The transverse-field Ising model on a 10-site fragment of the triangular lattice, at Γ = 0.5

With Pauli matrices on 10 sites, H = C − Γ Σ Xᵢ and C = Σ J ZᵢZⱼ over 13 bonds:
J = −1 on 1–2, 1–3, 2–3, 3–4, 4–5, 4–6, 5–6, 5–7, 6–7, 7–8, 8–9, 8–10, 9–10
Bound the lowest energy E₀.

Bounds are rounded outwards (lower ones down, upper ones up), and the values g(b) are rounded down before they are summed. Errors come from the printed bounds.

C is least, −13, in 2 configurations, such as all up. So −13 − 10×0.5 = −18 ≤ E₀ ≤ −13. Give each site half of its bonds' energy, of size at most ½Σ|J|. Xᵢ anticommutes with that, so E₀ ≥ −4×√(0.5² + 1²) − 6×√(0.5² + 1.5²) ≥ −13.959.

No off-diagonal element is positive, so E₀ ≥ min Hψ/ψ over configurations, for any ψ > 0 (Barta). Take ψ = r^(C/2) with r = 0.492. If flipping site i raises C by 2bᵢ, then Hψ/ψ = Σ g(bᵢ) with g(b) = −b/2 − 0.5×0.492ᵇ, which is at least −1.56 at b = 3, −1.122 at 2, −0.746 at 1, −0.5 at 0, −0.517 at −1, −1.066 at −2, −2.699 at −3. The worst configuration at each value of C:
C | configurations | down spins of the worst | Hψ/ψ
−13 | 2 | {} | 6g(3) + 4g(2) ≥ −13.848
−11 | 4 | {1,2,3} | 4g(3) + 4g(2) + 2g(1) ≥ −12.22
−9 | 18 | {1} | 5g(3) + 2g(2) + g(1) + g(0) + g(−2) ≥ −12.356
−7 | 40 | {3} | 4g(3) + 2g(2) + g(1) + 2g(0) + g(−3) ≥ −12.929
−5 | 76 | {1,2,3,5} | g(3) + 4g(2) + 3g(1) + g(−1) + g(−3) ≥ −11.502
−3 | 144 | {1,2,4} | 2g(3) + 2g(2) + 2g(1) + 2g(0) + 2g(−3) ≥ −13.254
−1 | 188 | {4,7} | 4g(2) + 2g(1) + 2g(−1) + 2g(−3) ≥ −12.412
1 | 216 | {1,3,4,5,6,8} | g(3) + 3g(1) + 3g(0) + g(−2) + 2g(−3) ≥ −11.762
3 | 210 | {1,2,4,7} | 2g(2) + g(1) + 2g(0) + 2g(−1) + 3g(−3) ≥ −13.121
5 | 108 | {3,5,8} | g(1) + 4g(0) + 2g(−1) + 3g(−3) ≥ −11.877
7 | 18 | {3,5,6,8} | 4g(0) + 2g(−1) + 4g(−3) ≥ −13.83
So Barta's bound is E₀ ≥ −13.848.

The eigenvector certifies −13.50372 ≤ E₀ ≤ −13.50371. It has mean X ≈ 0.20, and weight ≈ 0.90 on the 2 minima of C. Optimized Barta and Rayleigh bounds, with sizes counted after symmetry, and errors from that upper end relative to the 0.50371 that it gains below −13:
  log ψ ∝ C (1 parameter): −13.841 (67%) and −13.055 (89%)
  a weight per bond (5 parameters): −13.627 (24%) and −13.296 (41%)
  + ZᵢZⱼ at distance 2 (8 parameters): −13.557 (11%) and −13.418 (17%)
  + all ZᵢZⱼ (14 parameters): −13.530 (5.2%) and −13.488 (3.1%)
  + any function of each bᵢ (17 parameters, 0.1 s): −13.514 (2.0%) and −13.4966 (1.4%)
Minimizing ⟨H⟩ subject only to ⟨O†O⟩ ≥ 0 needs no enumeration. It gives −13.619 (23%; 46 moments) with O spanned by 1 and single Paulis, −13.619 (23%; 88 moments) with bond ZZ too and −13.5058 (0.41%; 432 moments, 0.3 s) with all bond strings.

The two simple lower bounds at other fields, each retuned:
Γ | anticommutation ≥ | r | Barta ≥ | E₀ ≤
0.25 | −13.25 | 0.383 | −13.24 | −13.12
1 | −16.48 | 0.631 | −16.11 | −15.08
3 | −32.78 | 0.842 | −32.26 | −31.27
10 | −100.88 | 0.9504 | −100.64 | −100.34